The spinless Salpeter equation for a particle of mass 1 in a half-screened charge

In the continuum in three dimensions (ħ = c = 1), H = √(p² + 1) + V(r), with V = −0.1(1 + e^(−0.2r))/r. Bound the lowest level E for ℓ = 0 and 1. Gaps are relative to the binding energy below 1.

Bounds are rounded outwards (lower ones down, upper ones up); those from the best φ have an extra margin of 10⁻⁸. Gaps and other percentages come from the printed numbers.

Two local substitutes for the root give lower bounds. One is Herbst's inequality, which in the sector ℓ is |p| ≥ C/r with C = 2Γ(ℓ/2 + 1)²/Γ(ℓ/2 + ½)². It's applied after √(p² + 1) ≥ s|p| + √(1 − s²) for any s in [0, 1]. The other uses that the square root is operator monotone: for any φ(r), 1 + p² ≥ M = 1 + φ′ + (2ℓ + 2)φ/r − φ², so H ≥ V + √M if M ≥ 0. From above, the root lies below each tangent (1 + p² + μ²)/(2μ), which gives a Schrödinger operator, and Ritz's method can take it exactly in momentum space. All bounds are proved in interval arithmetic. Brackets show the gap to the best bound on the other side.

For ℓ = 0, where the binding energy is about 0.00993 (uncertified):
- With C = 2/π and s = 0.32, V + 0.32C/r ≥ 0, with its minimum at r → ∞, and the mass adds about 0.947418, so E ≥ 0.9474 (430%).
- φ = 0.042/r + 4.5/(20 + r) gives M = 0.040236/r² + 1 + 8.622/(r(20 + r)) − 24.75/(20 + r)² and E ≥ 0.98801 (21%), tightest at r ≈ 4.9.
- φ = 0.0418/r + 4.08/(20 + r) + 0.069r/√(400 + r²) gives M = 0.04005276/r² + 1 + 0.2012316/√(400 + r²) + 7.818912/(r(20 + r)) − 0.004761r²/(400 + r²) − 0.56304r/((20 + r)√(400 + r²)) − 20.7264/(20 + r)² − 0.069r²/(400 + r²)^(3/2) and E ≥ 0.98987 (2.2%), tightest at r ≈ 3.1 and 12.
- The best φ solves a Klein–Gordon problem: a validated node count shows 1 + p² ≥ max(0.98993 − V, 0)², so E ≥ 0.98993 (1.6%).
- The nonrelativistic tangent μ = 1 adds 1 to the level of p²/2 + V, at most −0.009345, so E ≤ 0.99066 (7.4%).
- The tangent μ = 1.015 adds about 1.000111 to the level of p²/2.03 + V, at most −0.009559, so E ≤ 0.99056 (6.3%).
- The radial function e^(−0.18r) has ⟨V⟩ = −2493/98000 ≈ −0.025439 and ⟨p²⟩ = 0.0324, so Jensen's inequality would put its kinetic term below 1.016071. Its momentum density, ∝ p²/(p² + 0.0324)⁴, gives about 1.015741, so E ≤ 0.99031 (3.8%).
- Polynomials of 4, 6 and 8 terms times e^(−0.4r) give E ≤ 0.990454, 0.990129 and 0.990093 (1.6 s).
So 0.98993 ≤ E ≤ 0.990093, a gap of 1.6%. The last Ritz step gained 22% of that.

For ℓ = 1, where the binding energy is about 0.00129 (uncertified):
- With C = π/2 and s = 0.13, V + 0.13C/r ≥ 0, with its minimum at r → ∞, and the mass adds about 0.991514, so E ≥ 0.99151 (558%).
- φ = 1.5/r gives M = 2.25/r² + 1 and E ≥ 0.99771 (78%), tightest at r ≈ 21.
- φ = 0.472/r + 0.05105r/(10 + r) gives M = 1.193216/r² + 1 + 0.2070588/(10 + r) − 0.05105r/(10 + r)² − 0.0026061025r²/(10 + r)² and E ≥ 0.998695 (1.3%), tightest at r ≈ 15, 28 and ∞.
- φ = 0.16/r + 0.05088r/(10 + r) + 0.306r/(25 + r²) gives M = 0.4544/r² + 1 + 0.2381184/(10 + r) + 1.43208/(25 + r²) − 0.05088r/(10 + r)² − 0.0025887744r²/(10 + r)² − 0.03113856r²/((10 + r)(25 + r²)) − 0.705636r²/(25 + r²)² and E ≥ 0.9987042 (0.55%), tightest at r ≈ 32 and ∞.
- The best φ gives E ≥ 0.998711274 (0.0033%).
- The nonrelativistic tangent μ = 1 adds 1 to the level of p²/2 + V, at most −0.0012860490, so E ≤ 0.998713951 (0.21%).
- The tangent μ = 1.0014 adds about 1.0000009786 to the level of p²/2.0028 + V, at most −0.0012879970, so E ≤ 0.998712982 (0.13%).
- The radial function r e^(−0.053r) has ⟨V⟩ ≈ −0.0026881578 and ⟨p²⟩ = 0.002809, so Jensen's inequality would put its kinetic term below 1.0014035151. Its momentum density, ∝ p⁴/(p² + 0.002809)⁶, gives about 1.0014022233, so E ≤ 0.998714066 (0.22%).
- Polynomials of 4, 6 and 8 terms times r e^(−0.08r) give E ≤ 0.998712658, 0.998711374 and 0.998711316 (2.0 s).
So 0.998711274 ≤ E ≤ 0.998711316, a gap of 0.0033%.

The step from ℓ = 0 to ℓ = 1 is therefore between 0.00861 and 0.00879.